Two equal rooms joined by three doors

The hard box 0 < x < 6, 0 < y < 6 has a thin hard wall at x = 3, open for 0 < y < 1, 2 < y < 3 and 4 < y < 5. Bound the lowest levels of the continuum −∇².

Bounds, including those on the lowest level's shift, are rounded outwards (lower ones down, upper ones up). Gaps and the shift come from the printed numbers.

Without the wall, the first levels are π²/18 = 0.5483 and 5π²/36 = 1.37078. With the doors shut, the first is 5π²/36 = 1.37078. At energy E, the mode sin qy with q = mπ/6 has κ = √(q² − E), and with unit value at the wall and zero at both ends, its slope drops there by D = 2κ coth 3κ.

Weinstein's method lowers the levels by relaxing ψ = 0 on the wall to the single condition ∫gψ dy = 0. Take g = 5 on (1, 1.25), 4 on (1.25, 1.75), 11 on (1.75, 2), 12 on (3, 3.25), 6 on (3.25, 3.75), 10 on (3.75, 4), 7 on (5, 5.25) and 1 on (5.25, 6), so that G = ∫g sin qy dy = [5 cos(q) − cos(5q/4) + 7 cos(7q/4) − 11 cos(2q) + 12 cos(3q) − 6 cos(13q/4) + 4 cos(15q/4) − 10 cos(4q) + 7 cos(5q) − 6 cos(21q/4) − cos(6q)]/q. At E = 1.2:

m | κ | D | G | G²/D ≤
1 | 0.9622i | −7.383 | 13.429 | −24.42
2 | 0.32152i | 0.4458 | 0.147 | 0.05
3 | 1.126 | 2.257 | −0.248 | 0.03
4 | 1.785 | 3.570 | 2.439 | 1.67
5 | 2.378 | 4.756 | −0.011 | 0.01
6 | 2.9444 | 5.889 | −9.240 | 14.50
7 | 3.4977 | 6.995 | 0.145 | 0.01
8 | 4.043 | 8.086 | 4.178 | 2.16
9 | 4.5833 | 9.167 | −0.015 | 0.01
10 | 5.120 | 10.24 | 0.840 | 0.07

The later terms add at most 5.39, for a total of at most −0.52. A negative total means that the constraint removes the one level below E, so λ₁ ≥ 1.2. From above, let ψ solve −∇²ψ = Eψ in each room. Across the doors it is piecewise linear, with 0 at the ends and 1 at 0.5, 6 at 2.5 and 4 at 4.5. Its transform is F = [4 sin(q/2) − 2 sin(q) − 12 sin(2q) + 24 sin(5q/2) − 12 sin(3q) − 8 sin(4q) + 16 sin(9q/2) − 8 sin(5q)]/q². At E = 1.27:

m | κ | D | F | F²D ≤
1 | 0.9979i | −13.40 | 4.416 | −261.3
2 | 0.4164i | 0.2775 | −0.244 | 0.1
3 | 1.0943 | 2.195 | −0.336 | 0.3
4 | 1.7654 | 3.531 | −1.974 | 13.8
5 | 2.363 | 4.726 | −0.134 | 0.1
6 | 2.9325 | 5.865 | 4.458 | 116.6
7 | 3.4876 | 6.975 | −0.116 | 0.1
8 | 4.0343 | 8.069 | −1.481 | 17.7
9 | 4.5757 | 9.151 | −0.217 | 0.5
10 | 5.113 | 10.23 | −0.136 | 0.2

The later terms add at most 94.5, for a total of at most −17.4. This has the sign of ∫|∇ψ|² − Eψ², so λ₁ ≤ 1.27. With several functions of each kind the sums become matrices, whose negative eigenvalues count the levels. The first row below starts afresh, with a constant g on each piece of wall and a single hat function in each door, and later rows subdivide these, most finely near the wall's tips. Levels that the first row already fixes to within 0.05% are left out.

functions g, ψ | λ₁ | λ₃ | λ₅ | λ₁'s gap/shift | time
3, 3 | 1.173 to 1.263 | 1.91 to 2.09 | 3.14 to 3.45 | 60% | 0.2 s
11, 8 | 1.204 to 1.240 | 2.013 to 2.054 | 3.360 to 3.409 | 24% | 0.2 s
22, 19 | 1.2160 to 1.2250 | 2.027 to 2.038 | 3.378 to 3.391 | 6.0% | 0.2 s
49, 46 | 1.22000 to 1.22069 | 2.032 to 2.033 | 3.383 to 3.385 | 0.46% | 0.5 s

The shift of λ₁ from the shut room is 0.1500 to 0.1508, and the table divides by the first. This shift is also the splitting from the lowest odd state, since that ignores the doors.